Local energies for the spin-1/2 XXZ model on a square with a triangular roof

The bonds ⟨ij⟩ are 1–2, 1–4, 1–5, 2–3, 2–5, 3–4. H = Σ J [Δ SᵢᶻSⱼᶻ − SᵢˣSⱼˣ − SᵢʸSⱼʸ], in the sector whose total Sᶻ is N below its maximum. Enclose the lowest eigenvalue E₀ for
  (a) N = 2; J = 8 on 3–4, 16 on 1–4, 2–3 and 4 elsewhere; Δ = 0
  (b) N = 2; J = 4 on 3–4 and 8 elsewhere; Δ = −2

Bounds are rounded outwards (lower ones down, upper ones up). Percentages come from the rounded numbers as printed.

(a) No off-diagonal element is positive, so by Perron–Frobenius some ground state is nonnegative and has every symmetry. Up to the site permutation (1 2)(3 4), the amplitudes (with their weights) are ψ₁ on ↓↓↑↑↑ (1), ψ₂ on ↓↑↓↑↑ (2), ψ₃ on ↓↑↑↓↑ (2), ψ₄ on ↓↑↑↑↓ (2), ψ₅ on ↑↑↓↓↑ (1), ψ₆ on ↑↑↓↑↓ (2). The weight w counts the configurations that share an amplitude. H is symmetric for the squared norm Σ wψ², and ⟨H⟩ = Σ wψ(Hψ)/Σ wψ². On the amplitudes, H acts as
  (Hψ)₁ = −16ψ₂ − 4ψ₄
  (Hψ)₂ = −8ψ₁ − 6ψ₃ − 8ψ₅ − 2ψ₆
  (Hψ)₃ = −6ψ₂ − 2ψ₆
  (Hψ)₄ = −2ψ₁ − 2ψ₄ − 8ψ₆
  (Hψ)₅ = −16ψ₂
  (Hψ)₆ = −2ψ₂ − 2ψ₃ − 8ψ₄ − 4ψ₆
The row sums are −20, −24, −8, −12, −16, −16, so E₀ ≥ −24 (Gershgorin).

For any positive ψ, the lowest level is a weighted average of the entry-by-entry ratios Hψ/ψ, as the overlap of ψ with that nonnegative ground state shows. So the least ratio is a lower bound (Barta), while ⟨H⟩ is an upper bound. ψ = (5, 5, 2, 2, 5, 2) gives Hψ = (−88, −96, −34, −30, −80, −38), with ratios −17.6, −19.2, −17, −15, −16, −19. The least gives E₀ ≥ −96/5 = −19.2, and ⟨H⟩ = (−440 − 960 − 136 − 120 − 400 − 152)/(25 + 50 + 8 + 8 + 25 + 8) = −552/31 ≤ −17.8064.

ψ = (18, 18, 7, 6, 16, 7) gives Hψ = (−312, −328, −122, −104, −288, −126), with ratios of about −17.33, −18.22, −17.43, −17.33, −18, −18. The least gives E₀ ≥ −164/9 ≥ −18.2223, and ⟨H⟩ = (−5616 − 11808 − 1708 − 1248 − 4608 − 1764)/(324 + 648 + 98 + 72 + 256 + 98) = −304/17 ≤ −17.8823.

ψ = (81, 84, 32, 27, 75, 33) gives Hψ = (−1452, −1506, −570, −480, −1344, −580), with ratios of about −17.93, −17.93, −17.81, −17.78, −17.92, −17.58. The least gives E₀ ≥ −251/14 ≥ −17.9286, and ⟨H⟩ = (−117612 − 253008 − 36480 − 25920 − 100800 − 38280)/(6561 + 14112 + 2048 + 1458 + 5625 + 2178) ≤ −17.8881.

Hence −17.9286 ≤ E₀ ≤ −17.8881, a gap of 0.23% of the trial energy's depth below the best unsymmetrized configuration (at 0). Numerically (uncertified) E₀ ≈ −17.8892, so the lower bound has 97% of the slack.

(b) Now
  (Hψ)₁ = 10ψ₁ − 8ψ₂ − 8ψ₄
  (Hψ)₂ = −4ψ₁ + 14ψ₂ − 6ψ₃ − 4ψ₅ − 4ψ₆
  (Hψ)₃ = −6ψ₂ − 2ψ₃ − 4ψ₆
  (Hψ)₄ = −4ψ₁ − 2ψ₄ − 4ψ₆
  (Hψ)₅ = −8ψ₂ − 6ψ₅
  (Hψ)₆ = −4ψ₂ − 4ψ₃ − 4ψ₄ + 4ψ₆
The row sums are −6, −4, −12, −10, −14, −8, so E₀ ≥ −14.

ψ = (3, 3, 4, 3, 6, 3) gives Hψ = (−18, −30, −38, −30, −60, −28), with ratios of about −6, −10, −9.5, −10, −10, −9.33. The least gives E₀ ≥ −10, and ⟨H⟩ = (−54 − 180 − 304 − 180 − 360 − 168)/(9 + 18 + 32 + 18 + 36 + 18) = −1246/131 ≤ −9.5114.

ψ = (6, 7, 9, 7, 15, 7) gives Hψ = (−52, −68, −88, −66, −146, −64), with ratios of about −8.67, −9.71, −9.78, −9.43, −9.73, −9.14. The least gives E₀ ≥ −88/9 ≥ −9.7778, and ⟨H⟩ = (−312 − 952 − 1584 − 924 − 2190 − 896)/(36 + 98 + 162 + 98 + 225 + 98) = −2286/239 ≤ −9.5648.

ψ = (25, 32, 41, 29, 71, 30) gives Hψ = (−238, −302, −394, −278, −682, −288), with ratios of about −9.52, −9.44, −9.61, −9.59, −9.61, −9.6. The least gives E₀ ≥ −394/41 ≥ −9.6098, and ⟨H⟩ = (−5950 − 19328 − 32308 − 16124 − 48422 − 17280)/(625 + 2048 + 3362 + 1682 + 5041 + 1800) ≤ −9.5763.

Hence −9.6098 ≤ E₀ ≤ −9.5763, a gap of 0.94% of the trial energy's depth below the best unsymmetrized configuration (at −6). Numerically E₀ ≈ −9.5765, so the lower bound has over 99% of the slack.